A stack of three layers of electrons and holes

Fermions with the Coulomb interaction fill parallel planes, each with density 1/(πr_s²) and a neutralizing background in that plane, with no tunnelling. In Hartree units, we bound the ground-state energy per particle, ε, for d = 20, 30 and 80.

Layer | Height z | Charge | r_s | Flavours | Principal masses
1 | 0 | −1 | 50 | 2 | 2, 10
2 | d | 1 | 30 | 2 | 1, 2
3 | 2d | 1 | 50 | 1 | 1

Bounds on ε are rounded outwards (lower ones down, upper ones up). Gaps and the trial's gain come from the printed numbers.

A layer with ν flavours has kinetic energy at least t = 1/(ν m r_s²), and its Fermi sea has the exchange energy −8/(3π√ν r_s), with m the masses' geometric mean and exchange reduced by the ellipse. From above, each layer is independently a sea, a polarized sea or a crystal (a polarized determinant of Gaussians on a triangular lattice). Let x be its share of the particles.

Layer | Share x | t | Exchange | Best state | Kinetic | Potential
1 | 9/43 | 0.0000447 | −0.0115 | crystal | 0.000747 | −0.02146
2 | 25/43 | 0.000393 | −0.0199 | crystal | 0.00273 | −0.03470
3 | 9/43 | 0.000400 | −0.0170 | crystal | 0.00131 | −0.02082
So Σxt = 0.00032 and ε ≤ −0.0270.

From below (Onsager, Lieb–Narnhofer), smear each charge of layer i, and its background, over a ball of radius Rᵢ, and let zᵢⱼ be the layers' distances. By Newton's theorem that can only lower repulsion, and leaves attraction alone if Rᵢ + Rⱼ ≤ zᵢⱼ. The smeared energy is positive, once the self-energies 3x/(5R) are added. A sheet's potential is −2πn|z|, so unsmearing the backgrounds costs xᵢ⟨|zᵢⱼ + h − h′| − zᵢⱼ⟩/r_s,j² for each ordered pair of layers, h and h′ being heights in their balls. Within a layer that's 18xR/(35r_s²). For hollow shells 3/5 and 18/35 become 1/2 and 2/3.

d = 20 | 1 | 2 | 3
R | 7.8 | 12.2 | 32.2
R/r_s | 0.16 | 0.41 | 0.64
self-energy | 0.01610 | 0.02859 | 0.00390
own background | 0.00034 | 0.00405 | 0.00139
Opposite charges about touch for 1–2 (7.8 + 12.2 ≤ 20) and 1–3 (7.8 + 32.2 ≤ 40). The overlap 2–3 (12.2 + 32.2 > 20) costs 0.00056. So ε ≥ 0.00032 − 0.04859 − 0.00578 − 0.00056, which certifies −0.0547.

d = 30 | 1 | 2 | 3
R | 12.4 | 17.6 | 39
R/r_s | 0.25 | 0.59 | 0.78
self-energy | 0.01013 | 0.01982 | 0.00322
own background | 0.00053 | 0.00585 | 0.00168
Opposite charges about touch for 1–2 (12.4 + 17.6 ≤ 30). The overlap 2–3 (17.6 + 39 > 30) costs 0.00032. So ε ≥ 0.00032 − 0.03317 − 0.00806 − 0.00032, which certifies −0.0413.

d = 80 | 1 | 2 | 3
R | 48 | 32 | 54
R/r_s | 0.96 | 1.1 | 1.1
self-energy | 0.00262 | 0.01090 | 0.00233
own background | 0.00207 | 0.01063 | 0.00233
Opposite charges about touch for 1–2 (48 + 32 ≤ 80). The overlap 2–3 costs less than 0.00001. So ε ≥ 0.00032 − 0.01585 − 0.01503 − 0.00001, which certifies −0.0306.

ε ≥ | d = 20 | d = 30 | d = 80
equal shells | −0.0552 (R = 10) | −0.0412 (R = 15) | −0.0327 (R = 30)
unequal shells | −0.0488 | −0.0385 | −0.0318
unequal balls | −0.0547 | −0.0413 | −0.0306
best gap/0.0273, the trial's gain over Σxt | 80% | 42% | 13%